LiH₃⁵⁺ as a rectangle: a lower bound from the local energy of a combination of Slater functions

An electron moves around these fixed nuclei, with positions (x, y, z) in bohr:
  1: charge 3 at (0.047, 0.033, 0)
  2: charge 1 at (0.047, −0.467, 0)
  3: charge 1 at (−0.653, 0.033, 0)
  4: charge 1 at (−0.653, −0.467, 0)
E is the ground-state energy. In atomic units, without the constant repulsion between the nuclei, H = −∇²/2 + V, where V is the sum over the nuclei of −(charge)/(distance from the nucleus). Write Δ for ∇².
A variational calculation with many Gaussians gives E ≈ −9.114 (computed). The task is to prove a lower bound without a basis set.

Terms that are alike share a coefficient, and are written as sums:
  Σ is over all the nuclei
  Σ_A is over nucleus 1
  Σ_C is over nucleus 3
  Σ_K is over the pair (1, 2), 0.50 apart
  Σ_N is over the pair (2, 4), 0.70 apart
  Σ_O is over the pair (1, 4), 0.86 apart
  Σ_P is over the pair (2, 3), 0.86 apart
Inside a sum, a is the electron's distance from the first nucleus and b from the second. So |∇a| = 1 and Δa = 2/a, and c = ∇a·∇b is the cosine of the angle between the directions to the two nuclei. Also r² = x² + y² + z².

For a positive function P, which may have cusps but no kink across a surface, the local energy of φ = P is
  W = Hφ/φ = V − ΔP/(2P).
For any state ψ, integration by parts gives ⟨ψ|H − W|ψ⟩ = ∫|∇ψ − ψ∇φ/φ|²/2 ≥ 0, so E ≥ inf W (Barta's inequality). If P is a linear combination of fixed functions, W ≥ a given bound is one linear constraint on the coefficients for each point, so the best bound comes from linear programs, and needs no integrals. Only a few constraints are active. Adding a multiple of f to P changes W at the rate ((V − W)f − Δf/2)/P. The sum of these rates, weighted by the active constraints' Lagrange multipliers, is the rate at which the best bound starts to change, so it gives the coefficient's sign. The exception is an f that outgrows P far away, as a negative coefficient would then make P negative. Limits are for ε → 0⁺. Where W diverges, the constraint is that its leading coefficient is not negative, and the rates are those of that coefficient. The rates use the printed coefficients. Multipliers and optimized values are only computed. The multipliers add up to 1, apart from those where W diverges, and negligible ones are left out. “Proved” means that P > 0 and W ≥ the bound were verified for all configurations by interval arithmetic on boxes, with 1/r as a coordinate far away, and with each pole bounded through its coefficient. Proved bounds are rounded down, and the gaps and their percentages come from the bounds and E as printed.

Far away, W tends to −k²/2 if P falls off as exp(−kr), so the bound can only approach E if k ≤ √(−2E) ≈ 4.27. Start with equal orbitals on all the nuclei, P = Σ(exp(−3.7a)). At a nucleus, W has a pole with coefficient 3.7/P minus the charge. For one nucleus of each kind:
  nucleus 1: P ≈ 1.274, coefficient −0.096
  nucleus 2: P ≈ 1.274, coefficient 1.904
  nucleus 3: P ≈ 1.274, coefficient 1.904
  nucleus 4: P ≈ 1.274, coefficient 1.904
A negative pole leaves W unbounded below, so this gives no bound.

Each new term comes from a scan of simple ones, with exponents and constants sized from the variational calculation. Every candidate in turn is added, with all the coefficients roughly optimized, and is set aside if that fails or makes them very large. One of the rest is picked by how close its bound comes to the computed E, with a penalty for a long formula. The other candidates shown are sampled afterwards, favouring those that gain, but leaving out any that beat it or nearly tie. Pairs of the candidates shown are tried too, though some may be skipped. A pair is kept only if it looks clearly better than those tried that include the term picked and have no tiny coefficient. The search also tries dropping a term that it added earlier. These tries are reported only when they are adopted.

Round 1. About 210 candidates are tried for a term βf, including these:
  f = Σ_O(exp(−3.7a)/(1 + b)), Δf = Σ_O((−7.4/(a(1 + b)) + 13.69/(1 + b) − 2/(b(1 + b)²) + 7.4c/(1 + b)² + 2/(1 + b)³) exp(−3.7a)).
  f = Σ_O(b² exp(−3.7a)), Δf = Σ_O((6 − 7.4b²/a + 13.69b² − 14.8bc) exp(−3.7a)). It outgrows P far away, so β ≥ 0.
  f = Σ_A(exp(−3.7a)/(1 + a)), Δf = Σ_A((−7.4/(a(1 + a)) + 13.69/(1 + a) − 2/(a(1 + a)²) + 7.4/(1 + a)² + 2/(1 + a)³) exp(−3.7a)).
  f = Σ_O(exp(−1.85a − 1.85b)/(a + b)), Δf = Σ_O((−3.7/(a(a + b)) − 3.7/(b(a + b)) + 6.845(1 + c)/(a + b) − 2/(a(a + b)²) − 2/(b(a + b)²) + 7.4(1 + c)/(a + b)² + 4(1 + c)/(a + b)³) exp(−1.85a − 1.85b)).
  f = Σ_O(exp(−0.74a − 2.96b)), Δf = Σ_O((−1.48/a − 5.92/b + 0.5476(17 + 8c)) exp(−0.74a − 2.96b)).
With all the coefficients optimized again:
  f | best β | bound
  Σ_O(exp(−3.7a)/(1 + b)) | 6.4 | −10.7
  Σ_O(b² exp(−3.7a)) | 0.26 | −15.6
  Σ_A(exp(−3.7a)/(1 + a)) | 2.8 | −12.8
  Σ_O(exp(−1.85a − 1.85b)/(a + b)) | no bound
  Σ_O(exp(−0.74a − 2.96b)) | −1.1 | −14.1
Keep Σ_O(exp(−3.7a)/(1 + b)), so that P = Σ(exp(−3.7a)) + β Σ_O(exp(−3.7a)/(1 + b)).
With β = 6, E ≥ −10.72 is proved, which leaves a gap of 1.6 to the computed E.
At the optimum, the active constraint is:
  (1) (0.08, −0.25, 0), 0.22 from nucleus 2: multiplier 1

Round 2. About 210 candidates are tried for a term γf, including these:
  f = exp(−6√(0.2 + r²)), Δf = (36r²/(0.2 + r²) + 6r²/((0.2 + r²)√(0.2 + r²)) − 18/√(0.2 + r²)) exp(−6√(0.2 + r²)).
  f = x exp(−6√(0.5 + r²)), Δf = (36r²x/(0.5 + r²) + 6r²x/((0.5 + r²)√(0.5 + r²)) − 30x/√(0.5 + r²)) exp(−6√(0.5 + r²)).
  f = x exp(−6√(0.2 + r²)), Δf = (36r²x/(0.2 + r²) + 6r²x/((0.2 + r²)√(0.2 + r²)) − 30x/√(0.2 + r²)) exp(−6√(0.2 + r²)).
  f = Σ_A(exp(−3.7a)/(1 + a)).
  f = exp(−6√(0.5 + r²)), Δf = (36r²/(0.5 + r²) + 6r²/((0.5 + r²)√(0.5 + r²)) − 18/√(0.5 + r²)) exp(−6√(0.5 + r²)).
  f = Σ_O(b exp(−3.7a)), Δf = Σ_O((2/b − 7.4b/a + 13.69b − 7.4c) exp(−3.7a)). It outgrows P far away, so γ ≥ 0.
With all the coefficients optimized again:
  f | rate at (1) | best γ | bound
  exp(−6√(0.2 + r²)) | 0.092 | 5.3 | −10.37
  x exp(−6√(0.5 + r²)) | 0.0043 | 10 | −10.68
  x exp(−6√(0.2 + r²)) | 0.027 | 2.3 | −10.67
  Σ_A(exp(−3.7a)/(1 + a)) | −0.20 | −2.4 | −10.39
  exp(−6√(0.5 + r²)) | 0.012 | 50 | −10.26
  Σ_O(b exp(−3.7a)) | −0.43 | no gain (meaning under about 1% of what is left to gain)
Keep exp(−6√(0.5 + r²)), so that P = Σ(exp(−3.7a)) + β Σ_O(exp(−3.7a)/(1 + b)) + γ exp(−6√(0.5 + r²)).
With γ = 50 and β = 6.3, E ≥ −10.27 is proved, which leaves a gap of 1.2.
At the optimum, the active constraints are:
  (1) (0.05, −0.26, 0), 0.21 from nucleus 2: multiplier 0.96
  (2) (0.09, 0.04, 0), 0.044 from nucleus 1: multiplier 0.04

Round 3. About 210 candidates are tried for a term δf, including these:
  f = y exp(−3.7√(0.2 + r²))/(0.2 + r²), Δf = (−18.5y/((0.2 + r²)√(0.2 + r²)) − 10y/(0.2 + r²)² + 13.69r²y/(0.2 + r²)² + 18.5r²y/((0.2 + r²)²√(0.2 + r²)) + 8r²y/(0.2 + r²)³) exp(−3.7√(0.2 + r²)).
  f = Σ_N((a + b) exp(−1.85a − 1.85b)), Δf = Σ_N((2/a − 3.7(a + b)/a + 2/b − 3.7(a + b)/b − 7.4(1 + c) + 6.845(1 + c)(a + b)) exp(−1.85a − 1.85b)). It outgrows P far away, so δ ≥ 0.
  f = Σ_K(exp(−0.74a − 2.96b)), Δf = Σ_K((−1.48/a − 5.92/b + 0.5476(17 + 8c)) exp(−0.74a − 2.96b)).
  f = Σ_O(exp(−0.74a − 2.96b)).
With all the coefficients optimized again:
  f | rates at (1), (2) | weighted sum | best δ | bound
  y exp(−3.7√(0.2 + r²))/(0.2 + r²) | −0.97, −0.16 | −0.94 | −0.77 | −10.02
  Σ_N((a + b) exp(−1.85a − 1.85b)) | −0.12, −1.4 | −0.17 | no gain
  Σ_K(exp(−0.74a − 2.96b)) | 1.1, −2.1 | 0.97 | 0.23 | −10.09
  Σ_O(exp(−0.74a − 2.96b)) | −0.17, −0.72 | −0.19 | −0.27 | −10.21
Keep y exp(−3.7√(0.2 + r²))/(0.2 + r²), so that P = Σ(exp(−3.7a)) + β Σ_O(exp(−3.7a)/(1 + b)) + γ exp(−6√(0.5 + r²)) + δy exp(−3.7√(0.2 + r²))/(0.2 + r²).
With δ = −0.8, γ = 43 and β = 6, E ≥ −10.03 is proved, which leaves a gap of 0.92.

Round 4. So far k = 3.7. Try other values in P = Σ(exp(−ka)) + β Σ_O(exp(−ka)/(1 + b)) + γ exp(−6√(0.5 + r²)) + δy exp(−k√(0.2 + r²))/(0.2 + r²), optimizing the coefficients for each:
  k = 3: set aside (meaning that the optimization failed, or made a coefficient far larger)
  k = 3.4: set aside
  k = 3.7: −10.02
  k = 4: −10.53
  k = 4.2: −11.00
So k stays at 3.7.

Round 5. About 210 candidates are tried for a term ηf, including these:
  f = Σ_C(exp(−3.7a)), Δf = Σ_C((13.69 − 7.4/a) exp(−3.7a)).
  f = Σ_P((b − a) exp(−3.7b)), Δf = Σ_P((−2/a + 2/b − 7.4(b − a)/b + 7.4(c − 1) + 13.69(b − a)) exp(−3.7b)).
  f = Σ_K(b² exp(−3.7a)), Δf = Σ_K((6 − 7.4b²/a + 13.69b² − 14.8bc) exp(−3.7a)). It outgrows P far away, so η ≥ 0.
  f = Σ_O((a − b)² exp(−1.85a − 1.85b)), Δf = Σ_O((4(a − b)/a − 3.7(a − b)²/a − 4(a − b)/b − 3.7(a − b)²/b + 4(1 − c) + 6.845(1 + c)(a − b)²) exp(−1.85a − 1.85b)).
With all the coefficients optimized again:
  f | best η | bound
  Σ_C(exp(−3.7a)) | no gain
  Σ_P((b − a) exp(−3.7b)) | 0.53 | −9.84
  Σ_K(b² exp(−3.7a)) | 0.38 | −10.01
  Σ_O((a − b)² exp(−1.85a − 1.85b)) | −2.4 | −9.78
Keep Σ_O((a − b)² exp(−1.85a − 1.85b)), so that P = Σ(exp(−3.7a)) + β Σ_O(exp(−3.7a)/(1 + b)) + γ exp(−6√(0.5 + r²)) + δy exp(−3.7√(0.2 + r²))/(0.2 + r²) + η Σ_O((a − b)² exp(−1.85a − 1.85b)).
With η = −2.4, δ = −0.6, γ = 40 and β = 7.6, E ≥ −9.8 is proved, which leaves a gap of 0.69.

In all, P = Σ(exp(−3.7a)) + 7.6 Σ_O(exp(−3.7a)/(1 + b)) + 40 exp(−6√(0.5 + r²)) − 0.6y exp(−3.7√(0.2 + r²))/(0.2 + r²) − 2.4 Σ_O((a − b)² exp(−1.85a − 1.85b))
gives E ≥ −9.8. The gap is 7.5% of the binding energy, −E.